14 s and d bosons between the U(5), O(6) and SU(3) limits: the lowest L = 6 level

In the interacting boson model of a nucleus, 14 bosons occupy one s and five d states. With n_d the number of d bosons, d̃_m = (−1)^m d_(−m) and T_k = [d† × d̃] coupled to rank k,
H = 30 n_d − Q·Q + 5 T₄·T₄, Q = d†s + s†d̃ − 0.2 (√7/2) T₂,
in units of the quadrupole strength. Bound E, the lowest energy with angular momentum L = 6.

Bounds are rounded outwards (lower ones down, upper ones up), and gaps come from the printed numbers. In the pair matrices, diagonal elements are rounded down, and the others away from zero.

Q = 0.8 Q′ + 0.2 Q″ mixes generators of O(6) and SU(3), so Q·Q = 0.8 Q′·Q′ + 0.2 Q″·Q″ − 0.28 T₂·T₂. In the labels σ of O(6) and τ of O(5), Q′·Q′ = σ(σ + 4) − τ(τ + 3), while Q″·Q″ = C/2 − 3L(L + 1)/8 with the SU(3) Casimir C = λ² + μ² + λμ + 3λ + 3μ, and T₂·T₂ = [4n_d(n_d + 5) − 4τ(τ + 3) + L(L + 1)]/14. Also T₄·T₄ = 18n_d(n_d + 5)/35 − [3τ(τ + 3) + L(L + 1)]/14. So at L = 6, H = f − 0.8 σ(σ + 4) − 0.1 C, with f = (1514/35) n_d + (464/175) n_d² − (123/350) τ(τ + 3) − 11.01, and E is at least the sum of the parts' minima. This L allows τ = 3, 4, 5, 6, 7, … with n_d = τ, τ + 2, …, and f is least at n_d = 3, τ = 3. With σ ≤ 14 and C ≤ 28·31 (at λ = 28, μ = 0), E ≥ 95409/700 − 201.6 − 86.8 ≥ −152.11. The first two parts both conserve τ, and together are tridiagonal in n_d, since σ(σ + 4) = 14·18 − P†P with P = d̃·d̃ − s². At τ = 3 the diagonal is (15889/700, 19437/140, 202289/700, 331201/700, 483921/700, 660449/700) and the off-diagonal −0.8·(√2420, √3744, √3780, √2720, √1140), with no eigenvalue below 9.82. Next, τ = 4 has none below 54.07, τ = 5 none below 104.51 and τ = 6 none below 161.05, nor do the remaining τ. So E ≥ 9.82 − 86.8 ≥ −76.98.

H is also a sum over 91 pairs, once one-body terms are shared among 13 partners. On the pair states (s², d²) of spin 0, (sd, d²) of spin 2 and d² of spin 4, the pair Hamiltonian, rounded so that its lowest eigenvalues can only fall, is [−0.7693, −4.4722; −4.4722, 23.6953], [0.533, 0.7484; 0.7484, 11.0082] and 5.9382, with lowest eigenvalues ≥ −1.5612, 0.4798 and 5.9382. So E ≥ 91·(−1.5612) ≥ −142.07. Fixing ⟨L·L⟩ = 42 gives −89.04. That optimum is no state, since its unrounded moments give ⟨|d†s − s†d̃|²⟩ ≈ −32 and ⟨T₃·T₃⟩ ≈ −1.0.

Squares of one-body operators can't be negative, so they can be subtracted from H first, as can any multiple of L·L − 42, which vanishes in this sector. The best choice, rounded, is O₁†·O₁ + 0.773 (L·L − 42), with O₁ = −0.39 d†s + 0.99 s†d̃ + 0.05 (√7/2) T₂. The pair matrices become [−0.5295, −2.7455; −2.7455, 32.4544], [−0.7334, 0.6923; 0.6923, 15.1398] and −0.7565, with lowest eigenvalues ≥ −0.7565, −0.7636 and −0.7565. So E ≥ 91·(−0.7636) ≥ −69.49. Unrounded, the bound is −68.91. Reoptimized, it falls to −87.22 without the squares of rank 2, while any other one kind can be left out to these digits.

The lowest L = 6 states of the three symmetry limits, and diagonalization (433 states), give upper bounds. The relaxations' moments are uncertified.
source | bound on E | ⟨n_d⟩ | ⟨n_d²⟩ | ⟨Q·Q⟩ | ⟨T₄·T₄⟩
U(5) vibrator | ≤ −6.90 | 3.00 | 9.00 | 124.33 | 5.49
O(6) γ-soft rotor | ≤ 138.78 | 6.67 | 47.76 | 235.47 | 34.85
SU(3) rotor | ≤ 340.71 | 9.25 | 88.58 | 233.37 | 59.33
diagonalization | ≤ −29.35 | 3.38 | 12.12 | 170.80 | 7.99
with squares (40 ms) | ≥ −68.91 | 1.57 | 12.40 | 140.29 | 4.87
pairs and L·L (20 ms) | ≥ −89.04 | 1.22 | 17.03 | 163.13 | 7.52
So −68.91 ≤ E ≤ −29.35, with the lower bound from the unrounded squares, which aren't printed. Relative to the quadrupole energy 170.80, the gaps are 72% for the separate Casimirs, 28% for the tridiagonal bound, 35% for pairs with ⟨L·L⟩ fixed and 23% with squares. Those last two fix only the mean of L·L, and mixing 3/58 of the true L = 28 level into the L = 0 one meets that at the energy (3/58)·540.38 + (55/58)·(−99.64) ≈ −66.54, which no positivity condition could exclude.

Two lower bounds and the upper bound, for even L up to 8:
L | tridiagonal | with squares | E ≤
0 | −159.85 | −100.73 | −99.64
2 | −136.92 | −96.72 | −81.00
4 | −109.16 | −85.91 | −57.43
6 | −76.98 | −68.91 | −29.35
8 | −40.59 | −45.71 | 2.97
E(2) − E(0) lies between 2.92 and 19.73, and the ratio [E(4) − E(0)]/[E(2) − E(0)] between 0.73 and 14.46.